Freezing one spin at a time: a lower bound for a 15-site piece of the square lattice in the Hubbard model

The sites, with one orbital each, lie on a square grid:

 1   2
 3   4   5   6
     7   8   9  10  11
    12  13  14  15

The 20 nearest-neighbour bonds are 1–2, 3–4–5–6, 7–8–9–10–11, 12–13–14–15, 1–3, 2–4, 4–7, 5–8, 6–9, 7–12, 8–13, 9–14 and 10–15. The Hamiltonian is H = −t Σ hᵢⱼ + U Σ nᵢ↑nᵢ↓, where hᵢⱼ = Σσ (c†ᵢσ cⱼσ + h.c.) hops along a bond. Here t = 1 and U = 1, so energies are in units of t.

We bound E₀, the lowest energy of this finite lattice model with 10 electrons, from below using only 15×15 matrices.

Bounds are rounded outwards (lower ones down, upper ones up), unless marked “about”. Gaps and percentages come from the printed numbers.

The one-electron levels are ±3.014, ±2.275, ±1.703, ±1.383, ±0.883, ±0.384 and 0 (three times), so 10 free electrons close a shell below a gap of 0.499. Minimizing the one-body part and the interaction separately gives about −18.52. From above, the best determinant found gives −16.7957 and a matrix-product state of bond dimension 200 gives E₀ ≤ −16.9671, a correlation energy of 0.1714.

Every multiplet has a state with five electrons of each spin. Write H = H↑ + H↓, where H↑ has the up spins' one-body terms and half of the interaction. The down electrons don't move in H↑ (a Falicov–Kimball model), so its minimum is found by freezing them on five sites, raising those by 0.5, and filling the lowest five levels. H↓ has the same minimum. There are 3,003 patterns, in 2,288 symmetry classes, and all were bounded in interval arithmetic in 0.1 s. These are the lowest eight and the highest two. A bond is cut if just one of its ends holds a frozen electron.

frozen on | equivalent patterns | bonds cut | moving electrons there | energy ≥
{2, 3, 8, 11, 15} | 1 | 11 | 1.04 | −8.6676
{2, 3, 11, 12, 15} | 1 | 9 | 1.04 | −8.6628
{2, 3, 8, 12, 15} | 1 | 12 | 1.07 | −8.6621
{2, 3, 6, 11, 15} | 1 | 9 | 1.05 | −8.6562
{2, 3, 6, 8, 15} | 1 | 12 | 1.08 | −8.6561
{2, 8, 11, 12, 15} | 2 | 11 | 1.03 | −8.6555
{2, 3, 8, 9, 15} | 1 | 12 | 1.10 | −8.6490
{2, 6, 8, 11, 15} | 2 | 11 | 1.06 | −8.6456
{7, 9, 10, 13, 14} | 1 | 10 | 1.65 | −8.3446
{4, 7, 10, 13, 14} | 1 | 12 | 1.67 | −8.3340

With {2, 3, 8, 11, 15} frozen, the filled levels are −2.899, −2.137, −1.574, −1.285 and −0.772, and the next is −0.231. Before rounding, the filled levels add up to the table's first energy, so E₀ ≥ 2×(−8.6676) = −17.3352. That closes 76% of the distance from −18.52 to the upper bound and leaves 215% of the correlation energy.

Nothing yet makes the frozen and the moving electrons share one density, as the two spins do at Sᶻ = 0 in any multiplet. Adding Σ wᵢ(nᵢ↑ − nᵢ↓) to H↑ and subtracting it from H↓ leaves H unchanged, and keeps the halves mirror images. A moving electron now pays wᵢ and a frozen one −wᵢ. The table gives mean densities per spin and site for the pattern above, each rounded on its own, and tuned values of w, with w₁ = 0.

equivalent sites | frozen | moving | trial state | w
1 | 0 | 0.40 | 0.33 | 0
2, 3 | 1 | 0.21 | 0.25 | −0.04
4 | 0 | 0.38 | 0.35 | 0.02
5 | 0 | 0.37 | 0.34 | 0.01
6 | 0 | 0.35 | 0.33 | 0
7 | 0 | 0.42 | 0.38 | 0.03
8 | 1 | 0.23 | 0.29 | −0.01
9 | 0 | 0.34 | 0.33 | 0.01
10 | 0 | 0.55 | 0.45 | 0.08
11 | 1 | 0.21 | 0.34 | −0.02
12 | 0 | 0.33 | 0.32 | −0.01
13 | 0 | 0.42 | 0.38 | 0.02
14 | 0 | 0.41 | 0.39 | 0.03
15 | 1 | 0.19 | 0.26 | −0.03

lowest patterns now | bonds cut | filled levels' sum ≥ | Σw over the pattern | energy ≥
{4, 6, 7, 10, 15} | 10 | −8.4213 | 0.1 | −8.5213
{1, 4, 6, 7, 10} | 12 | −8.3910 | 0.13 | −8.5210
{2, 6, 10, 11, 14} | 9 | −8.4704 | 0.05 | −8.5204
{1, 4, 6, 9, 10} | 11 | −8.4103 | 0.11 | −8.5203
{1, 4, 6, 7, 15} | 11 | −8.5000 | 0.02 | −8.5200
{1, 6, 7, 9, 10} | 10 | −8.3996 | 0.12 | −8.5196

So E₀ ≥ 2×(−8.5213) = −17.0426, and the gap shrinks by 79%, to 44% of the correlation energy. For other U and electron numbers N the same steps give:

U | N | a lowest pattern at w = 0 | bonds cut | E₀ ≥ | with tuned w | E₀ ≤ (determinant)
−4 | 10 | {1, 4, 6, 10, 13} | 14 | −29.927 | −29.615 | −27.133
0.5 | 10 | {2, 3, 8, 11, 15} | 11 | −17.891 | −17.735 | −17.653
2 | 10 | {2, 8, 11, 12, 15} | 11 | −16.415 | −15.974 | −15.089
4 | 10 | {1, 2, 11, 12, 15} | 7 | −15.271 | −14.613 | −12.194
8 | 10 | {1, 2, 3, 11, 12} | 5 | −14.374 | −13.469 | −9.583
16 | 10 | {1, 2, 3, 11, 12} | 5 | −13.897 | −12.817 | −9.258
1 | 4 | {11, 12} | 3 | −10.523 | −10.309 | −10.244
1 | 6 | {5, 6, 11} | 4 | −13.757 | −13.454 | −13.317
1 | 8 | {2, 7, 11, 15} | 8 | −16.066 | −15.816 | −15.631
1 | 12 | {2, 3, 6, 8, 11, 12} | 13 | −17.578 | −17.139 | −16.789
1 | 14 | {2, 3, 5, 7, 9, 11, 13} | 18 | −17.023 | −16.832 | −16.222
1 | 16 | {1, 4, 6, 8, 10, 12, 14, 15} | 18 | −16.023 | −15.832 | −15.222